HeH²⁺ in a hard spheroid

Let r₁ and r₂ be the distances from z = −0.25 and z = 0.25 on the axis. An electron is kept to r₁ + r₂ < 1.5, with ψ = 0 on the boundary and H = −½∇² − 1/r₁ − 2/r₂, in atomic units. Enclose E, the lowest level with L_z = 2, in the 3D continuum.

Bounds are rounded outwards (lower ones down, upper ones up), as are the least and greatest ratios before they are added. Gaps come from the printed numbers.

Removing the wall and merging the charges gives E ≥ −1/2.

With ξ, η = (r₁ ± r₂)/0.5 and ψ = (x + iy)² f(ξ)g(η), 2r₁r₂(H − ε)ψ/ψ = α(ξ) + β(η), where
  αf = (1 − ξ²)f″ − 6ξf′ − (0.125εξ² + 1.5ξ)f,
  βg = (η² − 1)g″ + 6ηg′ + (0.125εη² − ½η)g.
For positive f and g that vanish at the wall, min α + min β ≥ 0 proves E ≥ ε, and max α + max β ≤ 0 proves E ≤ ε, since (H − ε)ψ/ψ then has one sign (Barta). Put ξ = 1 + 2t in f and η = 1 − 2t in g, with derivatives in t from now on. When a quotient's numerator and denominator are expanded in t^j(1 − t)^(n − j), it is a weighted mean of the ratios of their coefficients.

At ε = 25:
  αf = −(t + t²)f″ − (3 + 6t)f′ − (4.625 + 15.5t + 12.5t²)f, and a finite α needs f″(1) = −(9/2)f′(1),
  f = (1 − t)(14 − 7t − 7t² + 4t³) = 14 − 21t + 11t³ − 4t⁴,
  α = (−1.75 + 4.375t − (81/8)t² + 33.5t³ + 25.5t⁴ − 50t⁵)/(14 − 7t − 7t² + 4t³),
  with ratios −1.75/14 ≈ −0.125, −4.375/63 ≈ −0.069, (−81/8)/105 ≈ −0.096, (95/8)/81 ≈ 0.147, 70.875/29 ≈ 2.444, 1.5/4 ≈ 0.375.
  βg = −(t − t²)g″ − (3 − 6t)g′ + (2.625 − 11.5t + 12.5t²)g,
  g = 6 + 4t − 4t² − 3t³ + 2t⁴,
  β = (3.75 − 2.5t + 7.5t² − 31.875t³ + 61.75t⁴ − 60.5t⁵ + 25t⁶)/(6 + 4t − 4t² − 3t³ + 2t⁴),
  with ratios 3.75/6 ≈ 0.625, 20/40 ≈ 0.500, 51.25/106 ≈ 0.483, 48.125/141 ≈ 0.341, 42.375/99 ≈ 0.428, 7.375/35 ≈ 0.211, 3.125/5 ≈ 0.625.
Since −0.13 + 0.21 > 0, E ≥ 25.

At ε = 28:
  αf = −(t + t²)f″ − (3 + 6t)f′ − (5 + 17t + 14t²)f,
  f = (1 − t)(13 − 3t − 13t² + 8t³ − t⁴) = 13 − 16t − 10t² + 21t³ − 9t⁴ + t⁵,
  α = (−17 + 18t − 17t² − 16t³ + 101t⁴ − 95t⁵ + 14t⁶)/(13 − 3t − 13t² + 8t³ − t⁴),
  with ratios −17/13 ≈ −1.308, −84/75 ≈ −1.120, −182/167 ≈ −1.090, −244/186 ≈ −1.312, −124/110 ≈ −1.127, −21/33 ≈ −0.636, −12/4 ≈ −3.000.
  βg = −(t − t²)g″ − (3 − 6t)g′ + (3 − 13t + 14t²)g,
  g = 5 + 4t − 4t² − 3t³ + 2t⁴,
  β = (3 + 3t − 5t² − 21t³ + 61t⁴ − 68t⁵ + 28t⁶)/(5 + 4t − 4t² − 3t³ + 2t⁴),
  with ratios 3/5 ≈ 0.600, 21/34 ≈ 0.618, 55/91 ≈ 0.604, 49/121 ≈ 0.405, 43/84 ≈ 0.512, 4/29 ≈ 0.138, 1/4 ≈ 0.250.
Since −0.63 + 0.62 < 0, E ≤ 28.

Polynomials fitted to flatten α and β do better, and are checked exactly. Numerical solutions guide the fits and each ε. The ranges are taken at ε ≈ E, and gaps are relative to the rise 27.0 above the free level for charge 3. Degree 3 gave no enclosure.
degree | range of α | range of β | lower | upper | relative gap | seconds
2 | 15 | 0.35 | 24 | 58 | 1.3 | 0.1
4 | 0.68 | 0.011 | 25.7 | 27.5 | 0.067 | 0.1
6 | 0.013 | 1.9e-4 | 26.469 | 26.498 | 0.0011 | 0.1
8 | 1.5e-4 | 1.9e-6 | 26.48300 | 26.48336 | 1.3e-5 | 0.1
11 | 1.4e-7 | 2.3e-9 | 26.48317815 | 26.48317847 | 1.2e-8 | 0.2
15 | 1.7e-10 | 2.9e-14 | 26.48317830729 | 26.48317830766 | 1.4e-11 | 0.3
α and β approach the separation constants −0.4479 and 0.4479 (uncertified).

Varying the wall's ξ:
wall's ξ | lower | upper
2.4 | 46.93399 | 46.93400
3 | 26.48317 | 26.48318
3.8 | 14.55392 | 14.55393
4.6 | 8.88098 | 8.88099